A local average in the hard-core lattice gas on a three-dimensional net with coordination 3 and 5

The infinite net has sites A, B, C and D in each cell (x,y,z). The bonds are A–B, A–D, A–D(0,0,−1), B–C, B–C(0,1,0), B–C(0,0,−1), B–C(0,1,−1), C–D(−1,0,0) and their translates, where a bare letter means cell 0. Each site holds n = 0 or 1 particles. The Boltzmann weight has a factor (1 − nᵢnⱼ) for each bond. Bound ⟨nᵢ⟩ on site D, averaged over the lattice's symmetries, in any periodic Gibbs state.

Bounds are rounded outwards (lower ones down, upper ones up), and the gaps between them come from the printed numbers.

Averaging over lattice symmetries keeps a state Gibbs. In a Gibbs state any finite set of free sites has Boltzmann probabilities given its boundary (the Dobrushin–Lanford–Ruelle equations), but the boundary's distribution is unknown. So any quantity's average lies between its least and greatest conditional mean, and terms that average to zero by symmetry may be added to it first. The tables give these conditional means, with one boundary state for each distinct row of means, and in each ⟨X⟩ is the wanted average. Boundary states that break an exclusion, or leave the free sites no allowed state, cannot occur and are left out.

Let site 0 = A be free, with the boundary 1 = B, 2 = D, 3 = D(0,0,−1). Take X = n₀ and Y = (n₂ + n₃)/2. By symmetry ⟨X⟩ = ⟨Y⟩.
boundary | odds 0:1 | X | Y | X − (X − Y) | X − (1/3)(X − Y)
000 | 1:1 | 1/2 | 0 | 0 | 1/3
001 | 1:0 | 0 | 1/2 | 0.500 | 0.167
011 | 1:0 | 0 | 1 | 1.000 | 1/3
100 | 1:0 | 0 | 0 | 0 | 0
X − (X − Y) is least at 000 and 100, so ⟨X⟩ ≥ 0. X − (1/3)(X − Y) is greatest at 000 and 011, so ⟨X⟩ ≤ 1/3.

Let sites 0 = A and 1 = B be free, with the boundary 2 = D, 3 = D(0,0,−1), 4 = C, 5 = C(0,1,0), 6 = C(0,0,−1), 7 = C(0,1,−1). Take X = n₀ and Y = (n₂ + n₃)/2. By symmetry ⟨X⟩ = ⟨Y⟩.
boundary | odds 00:01:10 | X | Y | X − (2/5)(X − Y) | X − (1/3)(X − Y)
000000 | 1:1:1 | 1/3 | 0 | 1/5 | 0.222
000001 | 1:0:1 | 1/2 | 0 | 0.300 | 1/3
010000 | 1:1:0 | 0 | 1/2 | 1/5 | 0.167
110000 | 1:1:0 | 0 | 1 | 0.400 | 1/3
X − (2/5)(X − Y) is least at 000000 and 010000, so ⟨X⟩ ≥ 1/5. X − (1/3)(X − Y) is greatest at 000001 and 110000, so ⟨X⟩ ≤ 1/3.

Let sites 0 = D(0,0,−1) and 1 = A be free, with the boundary 2 = A(0,0,−1), 3 = C(1,0,−1), 4 = B, 5 = D. Take X = (n₀ + n₁)/2 and Y = (n₂ + n₅)/2. By symmetry ⟨X⟩ = ⟨Y⟩.
boundary | odds 00:01:10 | X | Y | X − (X − Y) | X − (1/7)(X − Y)
0000 | 1:1:1 | 1/3 | 0 | 0 | 2/7
0001 | 1:0:1 | 1/4 | 1/2 | 0.500 | 2/7
0010 | 1:0:1 | 1/4 | 0 | 0 | 0.214
0101 | 1:0:0 | 0 | 1/2 | 0.500 | 0.071
0110 | 1:0:0 | 0 | 0 | 0 | 0
1001 | 1:0:0 | 0 | 1 | 1.000 | 0.143
X − (X − Y) is least at 0000, 0010 and 0110, so ⟨X⟩ ≥ 0. X − (1/7)(X − Y) is greatest at 0000 and 0001, so ⟨X⟩ ≤ 2/7.

Using every such identity gives a linear program for the boundary states' probabilities. Each row below adds one set of free sites, which replaces any that it contains. Gaps are relative to |⟨nᵢ⟩|, which is 0.250 at the last row's midpoint.
region added | unknowns | ⟨nᵢ⟩ ≥ | ⟨nᵢ⟩ ≤ | gap | time
each single site | 20 | 0.166 | 0.334 | 67% | 0.01 s
D(0,0,−1), A | 24 | 0.166 | 0.278 | 45% | 0.01 s
A, B | 34 | 0.200 | 0.275 | 30% | 0.01 s
C(0,0,−1), B | 112 | 0.200 | 0.274 | 30% | 0.03 s
A, D, A(0,0,1) | 122 | 0.223 | 0.274 | 20% | 0.04 s
D(0,0,−1), A, B | 178 | 0.235 | 0.274 | 16% | 0.05 s
D(0,0,−1), A, D, A(0,0,1) | 194 | 0.235 | 0.262 | 11% | 0.06 s
A, D, A(0,0,1), D(0,0,1), A(0,0,2) | 230 | 0.237 | 0.262 | 10% | 0.07 s
D(0,0,−1), A, D, A(0,0,1), D(0,0,1), A(0,0,2) | 294 | 0.237 | 0.262 | 10% | 0.1 s
A, D, A(0,0,1), D(0,0,1), A(0,0,2), D(0,0,2), A(0,0,3) | 430 | 0.237 | 0.262 | 10% | 0.3 s

In row 10, the range is [0.000, 0.501] from one region and its own symmetries alone, [0.204, 0.269] with identities between single sites and [0.234, 0.262] with those between pairs. The largest shifts, in total variation, that each neighbour alone can cause in a site's distribution sum to as much as 5×1/2 = 2.50, so Dobrushin's criterion does not apply. With an added weight w^(nᵢ) for each site, row 10 gives [0.222, 0.240] at w = 4/5, [0.228, 0.249] at w = 7/8, [0.245, 0.275] at w = 8/7 and [0.251, 0.284] at w = 5/4.